Envelope bounds from Coulomb and oscillator tangents

(a) A particle in three dimensions has H = −∇² + V with V = ln r − 2/√(r² + 4) (ħ²/2m = 1). E(n, ℓ) is the level with n radial nodes and angular momentum ℓ. Enclose E(1, 0), E(1, 2) and E(1, 5).
(b) As in (a), with V = 2 ln r − 2/√(r² + 4).
(c) As in (a), with V = 4 ln r − 2/√(r² + 4).

Bounds are rounded outwards (lower ones down, upper ones up). Percentage gaps come from the rounded numbers as printed.

(a) Here V′ = 1/r + 2r/(r² + 4)^(3/2), and
  (r²V′)′ = 1 + 24r²/(r² + 4)^(5/2) ≥ 0
  (V′/r)′ = −2/r³ − 6r/(r² + 4)^(5/2) ≤ 0
So V is convex in −1/r and concave in r². It lies above each tangent A − Z/r, with levels A − Z²/(2n + 2ℓ + 2)², and below each tangent B + ω²r², with levels B + ω(4n + 2ℓ + 3).

E(1, 0). The best Coulomb contact solves r³V′ = 8, near r = 2.41. At r = 5/2, Z = r²V′ = 5/2 + 250√41/1681 and A = V + rV′ = 1 − 64√41/1681 + ln(5/2), so E ≥ 1 − 64√41/1681 + ln(5/2) − (5/8 + 125√41/3362)² > 0.92. For the oscillator r³V′ = 49/2 near 4.26. At r = 4, ω² = V′/(2r) = 1/32 + √5/200 and B = V − rV′/2 = −1/2 − 7√5/25 + ln 4, so E ≤ −1/2 − 7√5/25 + ln 4 + 7√(1/32 + √5/200) < 1.71.

E(1, 2). The best Coulomb contact solves r³V′ = 32, near r = 4.92. At r = 5, Z = r²V′ = 5 + 250√29/841 and A = V + rV′ = 1 − 8√29/841 + ln 5, so E ≥ 1 − 8√29/841 + ln 5 − (5/8 + 125√29/3364)² > 1.87. For the oscillator r³V′ = 121/2 near 6.94. At r = 7, ω² = V′/(2r) = 1/98 + √53/2809 and B = V − rV′/2 = −1/2 − 155√53/2809 + ln 7, so E ≤ −1/2 − 155√53/2809 + ln 7 + 11√(1/98 + √53/2809) < 2.29.

E(1, 5). The best Coulomb contact solves r³V′ = 98, near r = 9.01. At r = 9, Z = r²V′ = 9 + 1458√85/7225 and A = V + rV′ = 1 − 8√85/7225 + ln 9, so E ≥ 1 − 8√85/7225 + ln 9 − (9/14 + 729√85/50575)² > 2.58. For the oscillator r³V′ = 289/2 near 11.1. At r = 11, ω² = V′/(2r) = 1/242 + √5/3125 and B = V − rV′/2 = −1/2 − 371√5/3125 + ln 11, so E ≤ −1/2 − 371√5/3125 + ln 11 + 17√(1/242 + √5/3125) < 2.82.

The bounds, and their gap as a share of the state's kinetic energy, are
level | lower | upper | numerical (uncertified) | kinetic energy (uncertified) | gap
E(1, 0) | 0.92 | 1.71 | 1.368 | 0.657 | 120%
E(1, 2) | 1.87 | 2.29 | 2.062 | 0.636 | 66%
E(1, 5) | 2.58 | 2.82 | 2.679 | 0.598 | 40%

(b) Here V′ = 2/r + 2r/(r² + 4)^(3/2), and
  (r²V′)′ = 2 + 24r²/(r² + 4)^(5/2) ≥ 0
  (V′/r)′ = −4/r³ − 6r/(r² + 4)^(5/2) ≤ 0
So V is convex in −1/r and concave in r².

E(1, 0). The best Coulomb contact solves r³V′ = 8, near r = 1.85. At r = 2, Z = r²V′ = 4 + √2/2 and A = V + rV′ = 2 − √2/4 + 2 ln 2, so E ≥ 2 − √2/4 + 2 ln 2 − (1 + √2/8)² > 1.64. For the oscillator r³V′ = 49/2 near 3.21. At r = 3, ω² = V′/(2r) = 1/9 + √13/169 and B = V − rV′/2 = −1 − 35√13/169 + 2 ln 3, so E ≤ −1 − 35√13/169 + 2 ln 3 + 7√(1/9 + √13/169) < 3.00.

E(1, 2). The best Coulomb contact solves r³V′ = 32, near r = 3.68. At r = 4, Z = r²V′ = 8 + 16√5/25 and A = V + rV′ = 2 − √5/25 + 2 ln 4, so E ≥ 2 − √5/25 + 2 ln 4 − (1 + 2√5/25)² > 3.29. For the oscillator r³V′ = 121/2 near 5.11. At r = 5, ω² = V′/(2r) = 1/25 + √29/841 and B = V − rV′/2 = −1 − 83√29/841 + 2 ln 5, so E ≤ −1 − 83√29/841 + 2 ln 5 + 11√(1/25 + √29/841) < 4.06.

E(1, 5). The best Coulomb contact solves r³V′ = 98, near r = 6.58. At r = 7, Z = r²V′ = 14 + 686√53/2809 and A = V + rV′ = 2 − 8√53/2809 + 2 ln 7, so E ≥ 2 − 8√53/2809 + 2 ln 7 − (1 + 49√53/2809)² > 4.60. For the oscillator r³V′ = 289/2 near 8.06. At r = 8, ω² = V′/(2r) = 1/64 + √17/2312 and B = V − rV′/2 = −1 − 25√17/289 + 2 ln 8, so E ≤ −1 − 25√17/289 + 2 ln 8 + 17√(1/64 + √17/2312) < 5.05.

The bounds, and their gap as a share of the state's kinetic energy, are
level | lower | upper | numerical (uncertified) | kinetic energy (uncertified) | gap
E(1, 0) | 1.64 | 3.00 | 2.422 | 1.16 | 117%
E(1, 2) | 3.29 | 4.06 | 3.664 | 1.15 | 67%
E(1, 5) | 4.60 | 5.05 | 4.795 | 1.12 | 40%

(c) Here V′ = 4/r + 2r/(r² + 4)^(3/2), and
  (r²V′)′ = 4 + 24r²/(r² + 4)^(5/2) ≥ 0
  (V′/r)′ = −8/r³ − 6r/(r² + 4)^(5/2) ≤ 0
So V is convex in −1/r and concave in r².

E(1, 0). The best Coulomb contact solves r³V′ = 8, near r = 1.37. At r = 3/2, Z = r²V′ = 804/125 and A = V + rV′ = 436/125 + 4 ln(3/2), so E ≥ 436/125 + 4 ln(3/2) − (201/125)² > 2.52. For the oscillator r³V′ = 49/2 near 2.37. At r = 5/2, ω² = V′/(2r) = 8/25 + 8√41/1681 and B = V − rV′/2 = −2 − 214√41/1681 + 4 ln(5/2), so E ≤ −2 − 214√41/1681 + 4 ln(5/2) + 7√(8/25 + 8√41/1681) < 5.00.

E(1, 2). The best Coulomb contact solves r³V′ = 32, near r = 2.70. At r = 5/2, Z = r²V′ = 10 + 250√41/1681 and A = V + rV′ = 4 − 64√41/1681 + 4 ln(5/2), so E ≥ 4 − 64√41/1681 + 4 ln(5/2) − (5/4 + 125√41/6724)² > 5.54. For the oscillator r³V′ = 121/2 near 3.72. At r = 4, ω² = V′/(2r) = 1/8 + √5/200 and B = V − rV′/2 = −2 − 7√5/25 + 4 ln 4, so E ≤ −2 − 7√5/25 + 4 ln 4 + 11√(1/8 + √5/200) < 6.98.

E(1, 5). The best Coulomb contact solves r³V′ = 98, near r = 4.76. At r = 5, Z = r²V′ = 20 + 250√29/841 and A = V + rV′ = 4 − 8√29/841 + 4 ln 5, so E ≥ 4 − 8√29/841 + 4 ln 5 − (10/7 + 125√29/5887)² > 8.00. For the oscillator r³V′ = 289/2 near 5.80. At r = 6, ω² = V′/(2r) = 1/18 + √10/800 and B = V − rV′/2 = −2 − 29√10/200 + 4 ln 6, so E ≤ −2 − 29√10/200 + 4 ln 6 + 17√(1/18 + √10/800) < 8.86.

The bounds, and their gap as a share of the state's kinetic energy, are
level | lower | upper | numerical (uncertified) | kinetic energy (uncertified) | gap
E(1, 0) | 2.52 | 5.00 | 3.931 | 2.16 | 115%
E(1, 2) | 5.54 | 6.98 | 6.254 | 2.17 | 66%
E(1, 5) | 8.00 | 8.86 | 8.387 | 2.15 | 40%